Boundary terms in a cluster bound for the extended Hubbard model of poly(2,5-cyclopentadienonylene sulfide)

An infinite chain of C5H2OS units is modelled by one π orbital on each of the sites A, B, C, D, E (carbon); F (carbonyl oxygen); G (sulfur). Each cell's bonds, with the far end's cell offset in brackets, are of five types:
  α: A–B, C–D, with t = 2.6
  β: E–F, with t = 2.6
  γ: A–E, D–E, with t = 2.2
  δ: B–C, with t = 2.2
  ζ: D–G, G–A(1), with t = 1.7
Coordination numbers are 3 for A, D and E, 2 for B, C and G, and 1 for F.

  H = Σ_bonds [−t T_ij + V q_i q_j] + Σ_sites [(U/2) q_i² + ε q_i],

with T_ij = Σ_σ (c†_iσ c_jσ + h.c.) and q_i = n_i − Z_i. Here V = 5 and U = 11; ε = 0, Z = 1 on A, B, C, D and E; ε = −2.4, Z = 1 on F; ε = 0, Z = 2 on G. Energies are in eV. There are n = 8/7 electrons per site, or 8 per cell, and e is the ground-state energy per site.

Take the cluster B0 C0 D0 E0 F0 G0, with sites numbered 1 to 6 in that order. Sites are named by position, so B1 is site B of cell 1. Which equalities between the means of equivalent operators raise its lower bound on e most, starting from equal weights?

Bounds are rounded outwards (lower ones down, upper ones up). Gaps and percentages come from the printed numbers.

Averaging a ground state over the lattice's symmetries keeps its energy and gives equivalent terms equal means. The equivalent sites are A ~ D and B ~ C. So if a cluster operator h has the same total coefficient, for each type of term, as one cell of H − μ Σ q_i, then 7e = ⟨h⟩, which is at least the lowest level λ of h over all sectors of particle number and Sᶻ. Each bound has its own best μ, and a cluster's means refer to a mixture of the lowest states of h with the right density. The cluster has the bonds α 23, β 45, γ 34, δ 12, ζ 36. Equal weights give
  h = −5.2 T_23 − 2.6 T_45 − 4.4 T_34 − 2.2 T_12 − 3.4 T_36 + 11 q_3² + 5.5(q_1² + q_2² + q_4² + q_5² + q_6²) + 10(q_2 q_3 + q_3 q_4 + q_3 q_6) + 5(q_1 q_2 + q_4 q_5) − 2.4 q_5 − μ[(q_1 + q_2 + q_4 + q_5 + q_6) + 2 q_3],
and e ≥ −2.1061 at μ ≈ −1.71. The largest sector has 400 states. Some of the means that should agree are (uncertified)
  q_1² 0.142, q_2² 0.408;
  q_1 0.018, q_2 0.003.

Upper bounds come from trial states. Uncorrelated sites, filled at random so as to minimize just the on-site terms, have energy 0. A Hartree–Fock state (local spins up to 0.28, a net spin of 0.02 per site) gives e ≤ −1.4090. Matrix-product states of bond dimension 16, 40 and 100 give e ≤ −1.6712, −1.7080 and −1.7111. A gap is the distance from a lower bound to −1.7111, relative to the energy 1.7111 gained over the uncorrelated sites.

If operators O₁ and O₂ are equivalent in the lattice, a multiple of O₁ − O₂ may be added to h, and the best one forces ⟨O₁⟩ = ⟨O₂⟩. We write S_i for the spin at i, X_ij = Σ_σ (c†_iσ c_jσ + h.c.)(n_i,−σ − ½), Y_ij = Σ_σ (c†_iσ c_jσ + h.c.)(n_i,−σ − n_j,−σ)² and S_ij = ½ c†_i σ c_j + h.c. (σ being the Pauli matrices). For the five types of operator whose means disagree most, among simple ones on up to three orbitals, imposing just the most violated relation gives
  T_15 − T_25, with mean 0.579: e ≥ −2.0618;
  T_24 − T_14, with mean 0.440: e ≥ −2.0712;
  q_2² T_45 − q_1² T_45, with mean 0.439: e ≥ −2.0262;
  Y_15 − Y_25, with mean 0.398: e ≥ −2.0540;
  q_4² T_15 − q_4² T_25, with mean 0.292: e ≥ −2.0795.
Each step below makes such trials and keeps the best, reoptimizing all coefficients. An arrow is a translation, and ~ another symmetry.
step | O₁ | O₂ | their sites | ⟨O₁⟩, ⟨O₂⟩ before | both after | lower bound | its rise as a share of the starting gap
1 | q_2² T_45 | q_1² T_45 | C0 E0 F0 ~ B0 E0 F0 | 0.619, 0.180 | 0.532 | −2.0262 | 20%
2 | T_24 | T_14 | C0 E0 ~ B0 E0 | 0.103, −0.409 | 0.009 | −1.9827 | 11%
3 | T_15 | T_25 | B0 F0 ~ C0 F0 | 0.071, −0.519 | −0.297 | −1.9270 | 14%
4 | q_2 q_4 | q_1 q_4 | C0 E0 ~ B0 E0 | 0.125, −0.105 | 0.009 | −1.8962 | 7.8%
5 | S_5·S_24 | S_5·S_14 | F0 C0 E0 ~ F0 B0 E0 | 0.268, 0.087 | 0.151 | −1.8739 | 5.6%
6 | X_24 | X_14 | C0 E0 ~ B0 E0 | 0.046, −0.042 | 0.018 | −1.8676 | 1.6%
7 | X_12 | X_21 | B0 C0 ~ C0 B0 | 0.079, −0.081 | −0.014 | −1.8638 | 1.0%
8 | X_42 | X_41 | E0 C0 ~ E0 B0 | 0.073, 0.007 | 0.050 | −1.8588 | 1.3%
9 | S_2·S_4 | S_1·S_4 | C0 E0 ~ B0 E0 | 0.037, −0.027 | 0.022 | −1.8558 | 0.8%
10 | q_2² | q_1² | C0 ~ B0 | 0.335, 0.307 | 0.333 | −1.8496 | 1.6%
11 | q_1 T_24 | q_2 T_14 | B0 C0 E0 ~ C0 B0 E0 | 0.034, −0.016 | 0.003 | −1.8474 | 0.6%
12 | S_2·S_15 | S_1·S_25 | C0 B0 F0 ~ B0 C0 F0 | 0.078, 0.047 | 0.060 | −1.8456 | 0.5%

At step 4 the largest mismatch, 0.353 between q_1 T_45 and q_2 T_45, would have gained 0.0126, against 0.0308 for the one kept. Steps 1, 2, 3, 4, 5, 6, 7, 8, 9, 11 and 12 bring in operators that h did not contain. Rounded to three decimals, the final certificate, at μ = 0.454, adds to h
  0.438(q_2² T_45 − q_1² T_45) + 1.427(T_24 − T_14) + 0.769(T_15 − T_25) + 2.211(q_2 q_4 − q_1 q_4) + 0.787(S_5·S_24 − S_5·S_14) + 1.081(X_24 − X_14) + 0.603(X_12 − X_21) + 0.685(X_42 − X_41) + 0.882(S_2·S_4 − S_1·S_4) + 3.611(q_2² − q_1²) + 0.835(q_1 T_24 − q_2 T_14) + 0.811(S_2·S_15 − S_1·S_25).
With 0, 1, 2, … electrons the lowest levels are about 111.03, 57.09, 22.78, 8.99, −1.58, −8.12, −12.919, −12.919, −12.918, −9.64, −1.69, 21.95, 57.88. The proved minimum gives e ≥ −12.9191/7 ≥ −1.8456.

Optimizing the weights of H's terms imposes 2 relations and gives −2.0176. Whole families, with P_ij = c†_i↑ c†_i↓ c_j↓ c_j↑ + h.c. and R_kij = c†_k↑ c†_k↓ (c_i↓ c_j↑ + c_j↓ c_i↑) + h.c., add to that:
family | more relations | lower bound | share of that gap closed
+ T_ij | 2 | −1.9046 | 37%
+ Y_ij | 2 | −1.9275 | 29%
+ S_k·S_ij | 5 | −1.9306 | 28%
+ q_k² T_ij | 5 | −1.9430 | 24%
+ R_kij | 5 | −1.9562 | 20%
+ q_k T_ij | 5 | −1.9672 | 16%
+ q_i q_j | 2 | −1.9794 | 12%
+ S_i·S_j | 2 | −1.9923 | 8.3%
+ q_k² S_i·S_j | 5 | −1.9994 | 5.9%
+ q_k q_i q_j | 1 | −2.0028 | 4.8%
+ q_i q_j² | 5 | −2.0043 | 4.3%
+ P_ij | 2 | −2.0091 | 2.8%
+ X_ij | 5 | −2.0092 | 2.7%
+ q_k S_i·S_j | 5 | −2.0149 | 0.9%
+ q_i² q_j² | 2 | −2.0167 | 0.3%
+ the families on up to two orbitals together | 22 | −1.8452 | 56%
+ the families on up to three orbitals together | 53 | −1.8371 | 59%
The first eight families' largest mismatches at the optimized weights are T_24 0.067 against T_14 −0.450; Y_24 0.022 against Y_14 −0.293; S_5·S_24 0.151 against S_5·S_14 −0.038; q_1² T_24 −0.003 against q_2² T_14 −0.192; R_425 0.038 against R_415 −0.142; q_5 T_24 0.084 against q_5 T_14 −0.079; q_2 q_4 0.110 against q_1 q_4 −0.115; S_1·S_5 0.070 against S_2·S_5 −0.075.
The last row took 2 s from a warm start, and the twelve chosen relations reach 97% of its gain over their starting point.

The gap 0.1260 of the best bound splits among the terms of H by the difference of their uncertified means:
term | coefficient per site | mean in the bound | in the best trial state | part of the gap
q_i² on A and D | 11/7 | 0.42056 | 0.34945 | −0.1117
q_i² on B and C | 11/7 | 0.32878 | 0.31296 | −0.0249
q_i² on E | 11/14 | 0.42093 | 0.38313 | −0.0297
q_i² on F | 11/14 | 0.37679 | 0.33156 | −0.0355
q_i on F | −12/35 | 0.24949 | 0.19987 | 0.0170
q_i² on G | 11/14 | 0.28535 | 0.15748 | −0.1005
T_ij on α bonds | −26/35 | 1.33886 | 1.54352 | −0.1520
q_i q_j on α bonds | 10/7 | −0.22005 | −0.24051 | −0.0292
T_ij on β bonds | −13/35 | 1.60047 | 1.62100 | −0.0076
q_i q_j on β bonds | 5/7 | −0.33970 | −0.30391 | 0.0256
T_ij on γ bonds | −22/35 | 0.59851 | 0.48849 | 0.0692
q_i q_j on γ bonds | 10/7 | −0.17308 | −0.10639 | 0.0953
T_ij on δ bonds | −11/35 | 0.84186 | 0.58716 | 0.0800
q_i q_j on δ bonds | 5/7 | −0.13648 | −0.08618 | 0.0359
T_ij on ζ bonds | −17/35 | 0.78163 | 0.47942 | 0.1468
q_i q_j on ζ bonds | 10/7 | −0.18816 | −0.08501 | 0.1474
These approximate parts add up to 0.1261.

Result: −1.8371 ≤ e ≤ −1.7111 eV, a gap of 7.4%. The lower bound comes from adding the families on up to three orbitals together, by a separate certificate that is not shown. The best mean-field energy found, −1.4090, is too high by 0.3021 to 0.4281.